The saturation field of a spin-½ Heisenberg strip with three sites and one octagon per cell

Each cell n ∈ ℤ has spins aₙ, bₙ and cₙ of length ½ (ħ = 1), and

H = H₀ − h Sᶻ_total, with H₀ = Σₙ [aₙ·bₙ + aₙ·bₙ₊₁ + bₙ·cₙ₊₁ + cₙ·aₙ₊₂].

Bracket h_sat, the least h at which the polarized state is a ground state.

Upper bounds are rounded up, after adding a tiny safety margin.

The polarized state has ⟨H₀⟩ = 1 per cell. A magnon (one spin lowered by a step) of momentum k costs an eigenvalue of h + T, where the Hermitian matrix T has

T_aa = −1.5, T_bb = −1.5, T_cc = −1, T_ab = 0.5 (1 + e^(ik)), T_ac = 0.5 e^(−2ik), T_bc = 0.5 e^(ik).

With u = cos k, det(h + T) = h³ − 4h² − 0.5uh + 4.25h + 2u⁴ + u³ − 2u² − 0.25u − 0.75. This is h(h − 1.5)(h − 2.5) at k = 0 and (h − 2)(h − 0.5)(h − 1.5) at k = π. Over all k, the largest root in h occurs at k ≈ 0.246π. Below it a magnon lowers the energy, so h_sat ≥ h₁ ≈ 2.7072096.

For each spin let ν = ½ − Sᶻ and β = S⁺. Then, summing the quadratic form over sites, H = const + β†(h + T)β + V, with

V = Σₙ [ν(aₙ)ν(bₙ) + ν(aₙ)ν(bₙ₊₁) + ν(bₙ)ν(cₙ₊₁) + ν(cₙ)ν(aₙ₊₂)].

Every part is nonnegative at h₁, so h_sat = h₁ exactly.

For comparison, H is the sum of the translates of

K = (1/2) (a₂·b₂ + a₃·b₃) + a₂·b₃ + b₂·c₃ + c₁·a₃ − h[(1/2) (aᶻ₂ + aᶻ₃ + bᶻ₂ + bᶻ₃) + (1/3) (cᶻ₁ + cᶻ₂ + cᶻ₃)],

whose polarized state lies below all its states with 1, 2, 3 and 4 magnons beyond h ≈ 3.00000, 2.873, 2.539 and 2.014 respectively (no larger number needs more than the highest of these), so h_sat ≤ 3.00001. Adding to K the best terms that cancel between translates gives 2.70721.

With coupling g on cₙ·aₙ₊₂, the cluster a₁…c₃ confirms each h₁ as h_sat to 0.00001:

g | h₁ | reached at
−1 | (2 + √7)/2 ≈ 2.3229 | k = 0
0.25 | 2.3958 | k ≈ 0.156π
0.5 | 2.4778 | k ≈ 0.216π
1.5 | 3.0021 | k ≈ 0.256π
2 | 3.3511 | k ≈ 0.261π
3 | 4.1605 | k ≈ 0.265π